A donor in a parabolic dot and a magnetic field

The confinement has ω_x = 1, ω_y = 1 and ω_z = 1, and B = 0.25 lies along z. In effective atomic units and without spin, H = ½(p + A)² + ½x² + ½y² + ½z² − 1/r, with A = (−0.125y, 0.125x, 0). Enclose E, the lowest level with L_z = m = −2 and odd parity under z → −z, in the 3D continuum.

Bounds, including intermediate ones, are rounded outwards (lower ones down, upper ones up), and each ε up to which W ≥ 0 is proved is rounded down. Gaps and percentages come from the printed numbers.

In this sector H = H₀ − 1/r with H₀ = ½p² + (65/128)ρ² + ½z² − 0.25, where ρ² = x² + y². Its transverse frequency is 1.0078. Its spectrum in the sector starts at E₀ = 3·1.0078 + 1.5·1 − 0.25 ≈ 4.273.

Dropping the harmonic terms leaves the Coulomb level n = 4, so E ≥ −1/32 − 0.25. By the diamagnetic inequality in the half-space z > 0, 0.115(p + A)² − 1/r ≥ −0.125/0.23. The rest of H is at least 3.7720, so E ≥ 3.2285. The tangent (65/128)ρ² ≥ 2.0054 − 1.98/ρ² turns |m| = 2 into 0.2 and n into 2.2, so dropping the well in z, E ≥ 1.6520. Giving 0.055p² to the attraction puts its level n = 4 at −0.03125/0.11. Then H₀ − 0.055p² starts at 4.52335·√0.89 − 0.25 ≥ 4.0173. Together, E ≥ 3.7332. From above, the trial function r³ e^(−λr) with nℓ = 4f has ⟨H⟩ = 0.5λ² − 0.25λ − 0.25 + (1455/128)/λ², and λ = 2.2 gives E ≤ 3.9686.

To prove E ≥ ε, show that H − ε has no negative eigenvalue. For a share t of the kinetic energy, write H − ε = [t(p² + λ²)/2 − 1/r] + W. The bracket is diagonal in the Sturmians, which are Coulomb functions with the common exponent λ and ⟨1/r⟩ = 1. Its entries are tλn − 1, with n = radial nodes + ℓ + 1, so only the first few are negative. If W ≥ 0, then W ≥ WP(PWP)⁻¹PW for any projector P (Aronszajn), and with P on a few Sturmians that leaves a finite matrix. For one function φ, with w = ⟨s, Wφ⟩ on each Sturmian s, the determinant changes sign, so that one negative eigenvalue is lifted, if ⟨φ, Wφ⟩ + Σw²/(tλn − 1) < 0. Sturmians left out of a table have w = 0.

Take t = 0.09685, λ = 2.5 and ε = 3.7456. Then H₀ − 0.048425p² starts at 4.52335·√0.90315 − 0.25 ≥ 4.0487. That is at least ε + tλ²/2 = 4.04825625, so W ≥ 0. For the single Sturmian φ with nℓ = 4f,
  Wφ = [9.0315/r − 7.1206 + (65/128)ρ² + ½z²]φ.
The table has each operator's element between s and φ at λ = 1. By scaling, w is their sum with the weights −7.1206/2.5 = −2.84824, 0.5078125/2.5³ = 0.0325 and 0.5/2.5³ = 0.032, plus 9.0315 for s = φ.
s (nℓ) | overlap | ρ² | z² | w | tλn − 1 | w²/(tλn − 1)
4f | 4 | 60 | 30 | 0.54854 | −0.0315 | −9.5523
5f | −√2 | −45√2 | −45√2/2 | 0.94150 | 0.210625 | 4.2085
6f | 0 | 30 | 15 | 1.4550 | 0.45275 | 4.6759
6h | 0 | −12√5 | 12√5 | −0.013416 | 0.45275 | 3.98e-4
7f | 0 | −√30 | −√30/2 | −0.26565 | 0.694875 | 0.10156
7h | 0 | 2√15 | −2√15 | 0.0038730 | 0.694875 | 2.16e-5
The last column and ⟨φ, Wφ⟩ = 0.54854 add up to −0.017 < 0. That lifts the bracket's only negative entry, so E ≥ 3.7456.

Now P takes all Sturmians with n ≤ N. The upper bound is Rayleigh–Ritz's in the same shells, with its own λ, and both are checked in interval arithmetic.
N | functions | λ | t | lower | upper | gap/binding | seconds, given λ
4 | 1 | 2.5 | 0.0969 | 3.745 | 3.97 | 0.43 | 0.01
5 | 2 | 2.4 | 0.1014 | 3.7458 | 3.805 | 0.11 | 0.01
6 | 4 | 2.7 | 0.08826 | 3.7473 | 3.766 | 0.036 | 0.01
8 | 9 | 3 | 0.07725 | 3.74749 | 3.7502 | 0.0052 | 0.01
10 | 16 | 3 | 0.07725 | 3.747496 | 3.74781 | 6.0e-4 | 0.02
13 | 30 | 3 | 0.07725 | 3.747496 | 3.7475289 | 6.3e-5 | 0.02
17 | 56 | 6 | 0.0259 | 3.74752763 | 3.74752782 | 3.6e-7 | 0.02
With E₀ ≈ 4.273346656, the binding energy obeys 0.52581883 ≤ E₀ − E ≤ 0.52581903, and relative gaps use its lower end. The earlier lower bounds fall short of the best upper one by 766% (free atom), 98.7% (diamagnetic inequality), 399% (tangent), 2.7% (shared kinetic energy) and 0.37% (one-function projection).

Keeping only the lowest angular momenta, at N = 13 and the same λ, with t searched afresh:
max ℓ | its weight in ψ at N = 17 (uncertified) | lower | upper
3 | 0.999987 | 3.747496 | 3.747555
5 | 1.2e-5 | 3.747496 | 3.7475289
7 | 9.9e-11 | 3.747496 | 3.7475289
9 | <1e-12 | 3.747496 | 3.7475289

At N = 13 and λ = 3, a small t leaves more Sturmians with tλn < 1, and a large t makes W ≥ 0 fail sooner:
t | 1/(tλ) | W ≥ 0 is proved up to ε = | lower
0.008 | 41.7 | 4.2192 | none found
0.02 | 16.7 | 4.1378 | none found
0.04 | 8.33 | 4.0019 | 3.7464
0.07725 | 4.31 | 3.747496 | 3.747496
0.15 | 2.22 | 3.2453 | 3.245

The best Ritz function's moments (uncertified), with the first trial's in brackets, are ⟨1/r⟩ ≈ 0.535 (0.550), ⟨ρ²⟩ ≈ 2.81 (3.10) and ⟨z²⟩ ≈ 1.41 (1.55).

Other levels, bounded the same way:
sector | level | lower | upper | level − E ≥ | ≤
m = 0, even in z | 1 | 0.18461 | 0.18474 | −3.56292 | −3.56278
m = 0, odd in z | 1 | 1.71563 | 1.71564 | −2.03190 | −2.03188
m = −1, even in z | 1 | 1.59725 | 1.59726 | −2.15028 | −2.15026

The sector's lowest level of H + gρ² is concave in g, and its slope is the mean ⟨ρ²⟩. So the chords between lower bounds at ±g and E ≤ 3.74752782 enclose that mean.
g | lower at g | lower at −g | mean ≥ | ≤
0.2 | 4.26471564 | 3.12030680 | 2.58 | 3.14
0.02 | 3.80316222 | 3.69084450 | 2.781 | 2.835
0.002 | 3.75313728 | 3.74190748 | 2.8047 | 2.8102
The magnetic moment is −dE/dB = 1 − 0.0625⟨ρ²⟩, so it lies between 0.82436 and 0.82471.